Quantum Max Cut on a graph with 7 vertices and 13 edges

On 7 qubits, hᵢⱼ = (1 − SWAPᵢⱼ)/2 projects on a singlet. Bound the top eigenvalue λ of Σ hᵢⱼ over the 13 edges 1–2, 1–5, 2–3, 2–4, 2–5, 3–4, 3–6, 3–7, 4–5, 4–6, 5–6, 5–7, 6–7.

Bounds are rounded outwards (lower ones down, upper ones up). Percentages come from the printed bounds, and the share of λ that the matching achieves is rounded down.

Any state's score bounds λ from below. A maximum cut, {1,2,4,6,7} | {3,5}, misses 1–2, 2–4, 4–6, 6–7, and scores 9/2 as a product state. Singlets on the matching 1–5, 3–7, 4–6 leave 1/4 on the other edges, and score 3 + 10/4 = 5.5.

From above, a star of d edges has Σh ≤ (d+1)/2, so the positive parts of 2⟨h⟩ − 1 form a fractional matching. Its dual, yᵢ + yⱼ ≥ 1 with y = 1/2 on every vertex, gives λ ≤ (13 + 3.5)/2 = 8.25.

Squares of Hermitian operators are nonnegative, and expand by h² = h and {hᵢⱼ, hᵢₖ} = (hᵢⱼ + hᵢₖ − hⱼₖ)/2.
  (8 − 3h₁₂ − 4(h₂₃ + h₂₄) − 2h₂₅)² = 64 − 24h₁₂ − 30(h₂₃ + h₂₄) − 17h₂₅ − 6(h₁₃ + h₁₄) − 3h₁₅ − 8h₃₄ − 4(h₃₅ + h₄₅), weight 4
  (8 − 3(h₁₅ + h₄₅) − h₂₅ − 2h₅₆ − 5h₅₇)² = 64 − 22.5(h₁₅ + h₄₅) − 8.5h₂₅ − 16h₅₆ − 32.5h₅₇ − 1.5(h₁₂ + h₂₄) − 4.5h₁₄ − 3(h₁₆ + h₄₆) − 7.5(h₁₇ + h₄₇) − h₂₆ − 2.5h₂₇ − 5h₆₇, weight 4
  (8 − 5(h₃₇ + h₅₇) − 4h₆₇)² = 64 − 32.5(h₃₇ + h₅₇) − 28h₆₇ − 12.5h₃₅ − 10(h₃₆ + h₅₆), weight 4
  (3 − 2(h₁₂ + h₁₅ + h₂₅))² = 9 − 6(h₁₂ + h₁₅ + h₂₅), weight 27
  (3 − 2(h₂₃ + h₂₄ + h₃₄))² = 9 − 6(h₂₃ + h₂₄ + h₃₄), weight 24
  (3 − 2(h₃₄ + h₃₆ + h₄₆))² = 9 − 6(h₃₄ + h₃₆ + h₄₆), weight 15
  (3 − 2(h₃₆ + h₃₇ + h₆₇))² = 9 − 6(h₃₆ + h₃₇ + h₆₇), weight 22
  (3 − 2(h₄₅ + h₄₆ + h₅₆))² = 9 − 6(h₄₅ + h₄₆ + h₅₆), weight 27
The weighted sum is ≥ 0, with constant 4×64 + 4×64 + 4×64 + 27×9 + 24×9 + 15×9 + 22×9 + 27×9 = 1803. Dropping non-edges, each coefficient of −h should reach 264:
  1–2: 4×24 + 4×1.5 + 27×6 = 264
  1–5: 4×3 + 4×22.5 + 27×6 = 264
  2–3: 4×30 + 24×6 = 264
  2–4: 4×30 + 4×1.5 + 24×6 = 270
  2–5: 4×17 + 4×8.5 + 27×6 = 264
  3–4: 4×8 + 24×6 + 15×6 = 266
  3–6: 4×10 + 15×6 + 22×6 = 262, short by 2
  3–7: 4×32.5 + 22×6 = 262, short by 2
  4–5: 4×4 + 4×22.5 + 27×6 = 268
  4–6: 4×3 + 15×6 + 27×6 = 264
  5–6: 4×16 + 4×10 + 27×6 = 266
  5–7: 2×4×32.5 = 260, short by 4
  6–7: 4×5 + 4×28 + 22×6 = 264
Since h ≤ 1, λ ≤ (1803 + 8)/264 < 6.8599.

Diagonalization certifies 6.37514 ≤ λ ≤ 6.37515. Measured from the lower end, the stars are 29% off and these squares 7.6%. At level k of a hierarchy, a semidefinite program finds the best sum of squares of degree-k polynomials in Paulis or swaps:
  Pauli level 1 (21 moments): λ ≤ 8.3623, 31% off
  swap level 1 (126 moments): λ ≤ 6.5052, 2.0% off
  Pauli level 2 (126 moments): λ ≤ 6.4361, 0.96% off
  swap level 2 (231 moments, 2 s): λ ≤ 6.37515, <0.001% off

Uncertified ⟨h⟩ at swap level 1 (in brackets, the top eigenstate): 0.60 (0.48) on 1–2, 0.50 (0.45) on 1–5, 0.60 (0.62) on 2–3, 0.53 (0.55) on 2–4, 0.36 (0.44) on 2–5, 0.31 (0.24) on 3–4, 0.48 (0.58) on 3–6, 0.60 (0.53) on 3–7, 0.44 (0.42) on 4–5, 0.68 (0.67) on 4–6, 0.35 (0.36) on 5–6, 0.68 (0.70) on 5–7, 0.38 (0.33) on 6–7. The relaxation puts 7.685 on the 21 pairs within {1…7}, where a total spin ≥ 1/2 allows (7 − 1)(7 + 3)/8 = 7.5. That constraint alone gives 6.4442, closing 47% of the gap.

Total spin 7/2 scores 0. For each lower total spin S, the top eigenvalue, and its bound from swap level 1 with ⟨hS²⟩ = S(S+1)⟨h⟩ imposed:
  S = 5/2, irrep [6,1], dimension 7 − 1 = 6: 3.281; bound 3.282
  S = 3/2, irrep [5,2], dimension 21 − 7 = 14: 5.517; bound 5.518
  S = 1/2, irrep [4,3], dimension 35 − 21 = 14: 6.375; bound 6.418
Only S = 1/2 has a bound reaching λ.

By the printed squares alone, the matching achieves 5.5/6.8599 ≥ 80.1% of λ.